Weighted cluster bounds for the ionic t–V model on the decorated diamond lattice at n = 1/3

Spinless fermions move on an infinite three-dimensional lattice with sites A, B, C, D, E and F in each cell. Each cell's bonds, with the far end's cell offset in brackets, are A–C, B–C, B–D, B–E, B–F, D–A(1,0,0), E–A(0,1,0), F–A(0,0,1). Coordination numbers are 4 for A and B, and 2 for C, D, E and F.

  H = Σ_bonds [−t T_ij + V n_i n_j] + Σ_sites ε n_i,

with T_ij = c†_i c_j + h.c. and n_i = c†_i c_i. Here t = 1 and V = 3; ε = −2 on A and B; ε = 2 on C, D, E and F. There are n = 1/3 fermions per site, or 2 per cell, and e is the ground-state energy per site. How well do clusters of 2 to 14 sites bound e from below?

Bounds are rounded outwards (lower ones down, upper ones up), and levels are rounded down unless marked “about”. Unless stated otherwise, gaps and percentages come from the printed numbers.

Single bonds. Sharing each site's terms equally among its bonds writes H − μ Σ n_i, with μ = −3.4, as a sum of two-site operators h.
  8 per cell (1 = A, 2 = C): h = −T_12 + 3 n_1 n_2 + 0.35 n_1 + 2.7 n_2. With N = 0 to 2 fermions the lowest levels are 0, −0.0180 and 6.05.
A cell has ⟨Σ n_i⟩ = 2, so e ≥ [8 × (−0.018) − 3.4 × 2]/6 ≥ −1.1574.

Upper bounds come from trial states. Uncorrelated sites, filled at random so as to minimize just the on-site terms, have energy −2/3. A Hartree–Fock state with about equal densities on equivalent sites gives e ≤ −0.84422. Separate rods holding 7/8 of the bonds, in matrix-product states of bond dimension 50, give e ≤ −0.81944. A gap is the distance from a lower bound to −0.84422, relative to the energy −2/3 + 0.84422 ≈ 0.17755 gained over the uncorrelated sites.

Anderson's clusters. Averaging a ground state over the lattice's symmetries keeps its energy and gives equivalent terms equal means. The equivalent sites are A ~ B and C ~ D ~ E ~ F. So if a cluster operator h has the same total coefficient, for each type of term, as one cell of H − μ Σ n_i, then 6e − 2μ = ⟨h⟩, which is at least the lowest level λ of h over all sectors of particle number. Each bound has its own best μ, and a cluster's means refer to a mixture of the lowest states of h with the right density. The table gives the lower bound on e when each total is shared equally, and when the shares are optimized. Sites are named by position, so B100 is site B of cell (1,0,0).
row | sites | shape | bonds | largest sector | equal weights | optimized | gap | seconds
(a) | B000 C000 D000 | path | 2 | 3 | −1.15471 | −1.15471 | 175% | <0.1
(b) | A000 B000 C000 | path | 2 | 3 | −0.86713 | −0.86713 | 13% | <0.1
(c) | B000 C000 D000 E000 | star | 3 | 6 | −0.95948 | −0.95948 | 65% | <0.1
(d) | A000 B000 C000 D000 | path | 3 | 6 | −0.94361 | −0.86669 | 13% | <0.1
(e) | B000 C000 D000 E000 F000 | star | 4 | 10 | −0.87347 | −0.87347 | 16% | <0.1
(f) | A000 B000 C000 D000 E000 F000 | tree | 5 | 20 | −0.98834 | −0.85355 | 5.3% | <0.1
(g) | A000 B000 C000 D000 E000 F000 A001 | tree | 6 | 35 | −0.92723 | −0.85123 | 3.9% | 0.1
(h) | A000 B000 C000 D000 E000 F000 A001 A010 | tree | 7 | 70 | −0.88825 | −0.84953 | 3.0% | 0.1
(i) | B011 C011 D011 E011 F011 E101 F110 A111 C111 | tree | 8 | 126 | −0.86594 | −0.84957 | 3.0% | 0.1
(j) | A000 B000 C000 D000 E000 F000 A001 A010 A100 | tree | 8 | 126 | −0.86314 | −0.84670 | 1.4% | 0.1
(k) | A011 B011 C011 D011 E011 F011 E101 F110 A111 C111 | tree | 9 | 252 | −0.93696 | −0.84899 | 2.7% | 0.5
(l) | A011 B011 C011 D011 E011 F011 A012 A021 E101 F110 A111 C111 | tree | 11 | 924 | −0.91219 | −0.84636 | 1.2% | 1
(m) | A011 B011 C011 D011 E011 F011 A012 F020 A021 C021 E101 F110 A111 C111 | tree | 13 | 3432 | −0.93676 | −0.84633 | 1.2% | 4
(n) | A011 B011 C011 D011 E011 F011 A012 A021 B101 E101 B110 F110 A111 C111 | tree | 13 | 3432 | −0.87557 | −0.84633 | 1.2% | 4
With equal weights (c), (d), (e), (f), (g), (h), (k), (l), (m) and (n) each lose to some smaller cluster. Optimized, (f) with 6 sites beats every equal-weight row.

Number the sites as listed, from 1. Row (d) has bonds 13 23 24. Its optimized weights, at μ = −1.18, round to
  h = −3.53 T_13 − 4.47 T_23 + 14.81 n_1 n_3 + 8.39 n_2 n_3 + 0.8 n_2 n_4 − 0.93 n_1 − 0.71 n_2 + 13.05 n_3 − 0.33 n_4.
With 0, 1, 2, … fermions the lowest levels are about 0.00, −2.842, −2.841, −2.39, 35.08. The proved minimum gives e ≥ [−2.84168 − 1.18 × 2]/6 ≥ −0.86695. A separate certificate, not shown, has less rounded coefficients, and its own minimum over all particle numbers gives −0.86669.

Row (f) has bonds 13 23 24 25 26. Its optimized weights, at μ = 4.27, round to
  h = −0.73 T_13 − 2.71 T_23 − 4.56(T_24 + T_25 + T_26)/3 + 7.25 n_1 n_3 + 6.83 n_2 n_3 + 9.92(n_2 n_4 + n_2 n_5 + n_2 n_6)/3 − 0.09 n_1 − 12.45 n_2 − 0.79 n_3 − 8.29(n_4 + n_5 + n_6)/3.
The levels are about 0.00, −13.659, −13.661, −13.662, −13.665, −11.77, 2.38. The proved minimum gives e ≥ [−13.66458 + 4.27 × 2]/6 ≥ −0.85410. A separate certificate with less rounded coefficients gives −0.85355.

Row (j) has bonds 13 23 24 25 26 49 58 67. In its certificate, at μ = 2.59, h is the sum over rows of the coefficient times the average of the operators.
operators | equal share | mean at equal shares (uncertified) | optimized coefficient, rounded
T_ij, total −8:
  T_13, T_49, T_58, T_67 | 1/2 | 0.35 | −1.44
  T_23, T_24, T_25, T_26 | 1/2 | 0.26 | −6.56
n_i n_j, total 24:
  n_1 n_3, n_4 n_9, n_5 n_8, n_6 n_7 | 1/2 | 0.01 | 11.29
  n_2 n_3, n_2 n_4, n_2 n_5, n_2 n_6 | 1/2 | 0.02 | 12.71
n_i on A and B, total −9.18:
  n_1, n_7, n_8, n_9 | 4/5 | 0.92 | −0.18
  n_2 | 1/5 | 0.77 | −9
The terms that leave no choice add −2.36(n_3 + n_4 + n_5 + n_6)/4.
The levels are about 0.00, −10.13, −10.18, −10.219, −10.260, −10.260, −5.08, −0.10, 4.50, 12.46. The proved minimum gives e ≥ [−10.26023 + 2.59 × 2]/6 ≥ −0.84671. A separate certificate with less rounded coefficients gives −0.84670. Equal weights let ⟨n_1⟩ exceed ⟨n_2⟩ by 0.15, and the optimum brings both to about 0.93.

Reweighting (j) gains 0.01644, or 87% of its gap at equal weights. By the unrounded bounds of separate runs, reweighting only n_i gives 63% of that gain, only T_ij gives 24% and only n_i n_j gives 1%. Reweighting all but n_i gives 58%, all but T_ij gives 93% and all but n_i n_j gives over 99%.

Result: −0.84633 ≤ e ≤ −0.84422, a gap of 1.2%. The lower bound comes from row (m), by a separate certificate that is not shown.